Zero-point isotope shift between ¹²C¹⁴N⁻ and ¹³C¹⁴N⁻

The ¹Σ⁺ state of ¹²C¹⁴N⁻, not rotating, is modelled in cm⁻¹ on the whole line by

H = −12.6259 d²/dx² + V, V = 84400y² + 2000y⁴ − 2000y⁵, y = 1 − e⁻ˣ < 1.

Here x = 2.2(r − 1.183) for a bond length r in Å, and the reduced mass 6.46219 u gives the kinetic coefficient K = 12.6259. V was fitted to CCSD(T)/def2-TZVPPD energies from 1.00 to 1.45 Å (rms error 10 cm⁻¹ about its unrounded minimum) and made to keep a single well outside that range; the rounded numbers define H.

For ¹³C¹⁴N⁻ (reduced mass 6.74236 u) V is the same and K = 12.1012. With E(K) the lowest eigenvalue, bound Δ = E(12.6259) − E(12.1012), and the rms spread of r in ¹²C¹⁴N⁻. All claims are about this model, not about experiment.

Bounds, including derived ones and any figure marked "at least", are rounded outwards (lower ones down, upper ones up). Percentages of Δ come from the printed bounds, and ⟨V⟩ is the printed upper bound less the kinetic energy.

Sturm's theorem gives V ≥ 84400y², a Morse curve, so at each K used below

E(K) ≥ √(84400K) − K/4.

This is 1029.135 for ¹²C¹⁴N⁻ and 1007.589 for ¹³C¹⁴N⁻. The state exp(−px − be⁻ˣ) has kinetic energy Kp/2. For ¹²C¹⁴N⁻, p = 81.3 and b = 81.8 give 513.242835 and ⟨V⟩ ≈ 516.117948, so E ≤ 1029.360783, with energy variance 0.2550. For ¹³C¹⁴N⁻, p = 83.1 and b = 83.6 give 502.804860 and ⟨V⟩ ≈ 505.000582, so E ≤ 1007.805442, with energy variance 0.9206. From V ≥ 84000y², the next levels are at least 3061 and 2997. Temple's inequality subtracts 0.2550/2031.6 and 0.9206/1989.2, leaving the lower bounds 1029.360657 and 1007.804978.

Subtracting gives 21.32 ≤ Δ ≤ 21.78 with the Morse bound. But H is linear in K, so E(K) is concave, and the slope Δ/0.5247 lies between those of chords reaching a distance h further out on either side, to fictitious masses. Errors in E are then multiplied by 0.5247/h, while curvature costs more as h grows. With h = 0.5, the Morse formula gives E(13.1259) ≥ 1049.251 and E(11.6012) ≥ 986.615, so

(1049.251 − 1029.360783)/0.5 ≤ Δ/0.5247 ≤ (1007.805442 − 986.615)/0.5, or 20.8 ≤ Δ ≤ 22.3.

The table repeats this with three grades of bound on E, each also calculated at the fictitious masses. The last multiplies the trial state by a sextic in y (5 ms per mass), which gives [1029.360746, 1029.360747] and [1007.805223, 1007.805224] for the two real ones.

Δ from | Morse | Temple | Temple, 7 functions
subtraction | [21.32, 21.78] | [21.55521, 21.55581] | [21.555522, 21.555524]
h = 6 | [19.2, 25.6] | [19.2, 25.6] | [19.2, 25.6]
h = 2 | [20.4, 22.9] | [20.5, 22.8] | [20.5, 22.8]
h = 0.5 | [20.8, 22.3] | [21.11, 22.02] | [21.11, 22.02]
h = 0.1 | [20.0, 23.0] | [21.28, 21.84] | [21.28, 21.84]
h = 0.02 | [15, 28] | [21.31, 21.81] | [21.31, 21.80]

With the Morse bound, subtraction (2.1% of Δ) beats the best chords (7.0%, at h = 0.5). With Temple's, subtraction (0.0028% of Δ) beats the best chords (2.3%, at h = 0.02). With 7 functions, subtraction (9.3×10⁻⁶% of Δ) beats the best chords (2.3%, at h = 0.02). The table's best ends give 21.555522 ≤ Δ ≤ 21.555524 cm⁻¹. The harmonic rule √84400·(√12.6259 − √12.1012) = 21.67730 is too high by at least 0.12; less the Morse term 0.5247/4 it is 21.54613, too low by at least 0.0093.

The slope dE/dK is ⟨−d²/dx²⟩. Chords to K = 12.6259 ± 0.01, with 11 functions, put it between 40.6397 and 40.656, so Heisenberg's inequality gives Var x ≥ 1/(4·40.656). In the other direction, the sum rule Σₙ(Eₙ − E₀)|x₀ₙ|² = 12.6259 gives Var x ≤ 12.6259/(E₁ − E₀). From V ≥ 84400y², E₂ ≥ 5082, and Lehmann's method with 10 functions proves E₁ − E₀ ≥ 2040.19. Dividing by the scale 2.2 Å⁻¹, the rms spread of r in ¹²C¹⁴N⁻ lies in [3.564, 3.576] pm. A grid solution has 3.570 pm, with 0.62% of the sum rule beyond n = 1 (both uncertified). The harmonic value 3.55461 pm is too low by at least 0.0093 pm.

Gaps and ratios use the printed bounds unless stated. Intermediate decimals and uncertified values are each rounded from full precision, but the Morse term is subtracted from the harmonic rule as printed.